Ten spin-polarized electrons on Haldane's sphere at 2l = 27 with Coulomb repulsion in the n = 1 level

N = 10 spin-polarized electrons share the 28 orbitals of one Landau level on a sphere, a finite shell with l = 27/2. That is the value 2l = 3 N − 3 of Laughlin's ν = 1/3 state. With n_m the number of pairs of angular momentum 2l − m (m odd), and Haldane's pseudopotentials V_m as coefficients,
H = 0.4585 n₁ + 0.3577 n₃ + 0.2684 n₅ + 0.2282 n₇ + 0.2043 n₉ + 0.1882 n₁₁ + 0.1768 n₁₃ + 0.1684 n₁₅ + 0.1621 n₁₇ + 0.1574 n₁₉ + 0.154 n₂₁ + 0.1516 n₂₃ + 0.1501 n₂₅ + 0.1495 n₂₇.
These are the rounded values for 1/r (in units of e²/εℓ) in the n = 1 Landau level, with r the chord in magnetic lengths ℓ and radius √(25/2). There is no neutralizing background. Bound the ground-state energy E.

Bounds are rounded outwards (lower ones down, upper ones up), and the certificate's constant down. Gaps come from the printed numbers.

The 14 numbers n_m ≥ 0 sum to 45. Spread evenly over the pair states they give 11.514, the mean energy of all 1.3×10⁷ states. The occupations 1100000000011111100000000011 of the L_z orbitals give E ≤ 10.723. An unrestricted determinant (0.2 s) gives E ≤ 10.671. The best vector in 246,448 occupation states (30 s) gives E ≤ 10.523. Gaps to the best upper bound are given as shares of the 0.991 gained below that mean.

Minimizing ⟨H⟩ over mean n_m, under conditions that every state obeys, bounds E from below. The rank-k density multipole has the square G_k = 10 + 2 Σ R_k(m) n_m ≥ 0, where the 6j symbol in R_k(m) = 28(−1)^m{27/2 27/2 27−m; 27/2 27/2 k} makes it a polynomial in x = (27 − m)(28 − m)/391.5 − 1: R₁ = x, R₂ = (783 x² + 2 x − 261)/520.
With G₁ alone, the minimum 9.276 has n₇ = 45/13 and n₉ = 540/13, where R₁ ≈ 0.073, −0.126 and G₁ = 0. Dually, with rounded multipliers, every V_m ≥ 0.2194 + 0.1200 R₁, and Σ R_k n_m ≥ −5, so E ≥ 45·0.2194 − 5·0.1200 ≥ 9.273.
With G₁ and G₂ alone, the minimum 9.982 has n₅ ≈ 13.32, n₇ ≈ 21.24 and n₂₇ ≈ 10.44, where R₂ ≈ −0.372, −0.494, 1.000 and G₁ = G₂ = 0. Dually, again with rounded multipliers, every V_m ≥ 0.2449 + 0.1518 R₁ + 0.0563 R₂, so E ≥ 45·0.2449 − 5·0.2081 ≥ 9.980.
With G₁, …, G₃ alone, the minimum 10.275 has n₁ ≈ 1.07, n₅ ≈ 24.65, n₁₅ ≈ 6.80 and n₁₇ ≈ 12.47, where R₃ ≈ 0.072, −0.384, 0.363, 0.154 and G₁ = G₂ = G₃ = 0.
With G₁, …, G₄ alone, the minimum 10.285 has n₁ ≈ 1.22, n₅ ≈ 24.16, n₁₅ ≈ 11.75, n₁₇ ≈ 6.75 and n₂₇ ≈ 1.11, where R₄ ≈ −0.235, 0.071, −0.410, −0.401, 1.000 and G₁ = G₂ = G₃ = G₄ = 0.
Each row gives the bound, and the multipole that its minimum violates most, both from unrounded n_m.
conditions | E ≥ | gap | worst multipole | time
G_k, k ≤ 1 | 9.276 | 126% | G₂ = −33 | <1 ms
G_k, k ≤ 2 | 9.982 | 55% | G₁₇ = −26 | <1 ms
G_k, k ≤ 3 | 10.275 | 25% | G₁₅ = −8.3 | 1 ms
G_k, k ≤ 4 | 10.285 | 24% | G₇ = −12 | 2 ms
G_k, k ≤ 5 | 10.285 | 24% | G₇ = −12 | 2 ms
G_k, k ≤ 6 | 10.285 | 24% | G₇ = −12 | 2 ms
G_k, k ≤ 8 | 10.294 | 23% | G₁₅ = −8.8 | 3 ms
G_k, k ≤ 10 | 10.296 | 23% | G₁₄ = −6.2 | 3 ms
G_k, k ≤ 12 | 10.296 | 23% | G₁₄ = −6.2 | 4 ms
G_k, k ≤ 16 | 10.312 | 21% | all ≥ 0 | 8 ms
Onsager's choice, subtracting the potential's own multipole expansion, gives 9.082 (gap 145%).

A rounded certificate for the full linear program subtracts
0.0938 G₁ + 0.0478 G₂ + 0.017 G₃ + 0.0021 G₇ + 0.0019 G₁₄ + 0.0025 G₁₅ + 0.0017 G₁₆
from H, leaving the constant −1.66800 and pair energies ≥ 0.26615. So E ≥ 45·0.26615 − 1.66800 ≥ 10.308. The best trial state's excess of 0.215 over that sits, by unrounded values, in n₃ (33%), G₃ (24%), G₂ (12%), G₇ (8%), G₁₅ (5%) and G₁₄ (5%), with the other 13% in smaller terms. The unrounded certificate, which isn't printed, proves the stronger 10.312.

For cubic O, O†O + OO† has no three-body part, so it constrains the n_m too. Its positivity for O = a†a†a† (T1: 36 blocks up to 5×5, 70 ms) gives 10.313 (gap 21%). Adding O = a†a†a (T2: 40 blocks up to 14×14, 0.2 s) gives 10.452 (gap 7.2%). In all, 10.452 ≤ E ≤ 10.523, with the lower bound from the run with T2, whose own certificate isn't printed.

The mean n_m for m ≤ 19 at each optimum, and the structure factor from all the unrounded n_m (uncertified):
m | x | spread evenly | linear program | + T1, T2 | best trial
1 | 0.79 | 6.31 | 2.02 | 2.79 | 1.69
3 | 0.53 | 5.83 | 0 | 2.14 | 5.68
5 | 0.29 | 5.36 | 18.62 | 11.19 | 9.01
7 | 0.07 | 4.88 | 5.60 | 7.05 | 5.70
9 | −0.13 | 4.40 | 0 | 4.25 | 3.88
11 | −0.31 | 3.93 | 2.26 | 2.75 | 3.43
13 | −0.46 | 3.45 | 1.77 | 2.43 | 3.46
15 | −0.60 | 2.98 | 1.76 | 2.82 | 3.39
17 | −0.72 | 2.50 | 7.18 | 3.09 | 2.98
19 | −0.82 | 2.02 | 5.80 | 2.70 | 2.38
G_k/10 for k = 1, …, 12, linear program: 0, 0, 0, 0.58, 3.16, 0.64, 0, 0.24, 0.44, 2.22, 1.50, 0.98.
+ T1, T2: 0.00, 0.06, 0.19, 1.31, 1.69, 0.67, 0.43, 0.56, 0.88, 1.17, 1.18, 0.98.
Best trial: 0.00, 0.06, 0.30, 0.87, 1.48, 1.13, 0.82, 0.79, 0.88, 0.93, 0.88, 0.75.

Adding ⟨H⟩ ≤ 10.523 and extremizing each quantity proves that every ground state has ⟨n₁⟩ ≤ 4.92, ⟨n₃⟩ ≤ 8.98, 2.53 ≤ ⟨G₅⟩ ≤ 24.85 and G₁ ≤ 0.760. As L(L + 1) = 195.75 G₁, its angular momentum is L ≤ 11, out of a possible 90.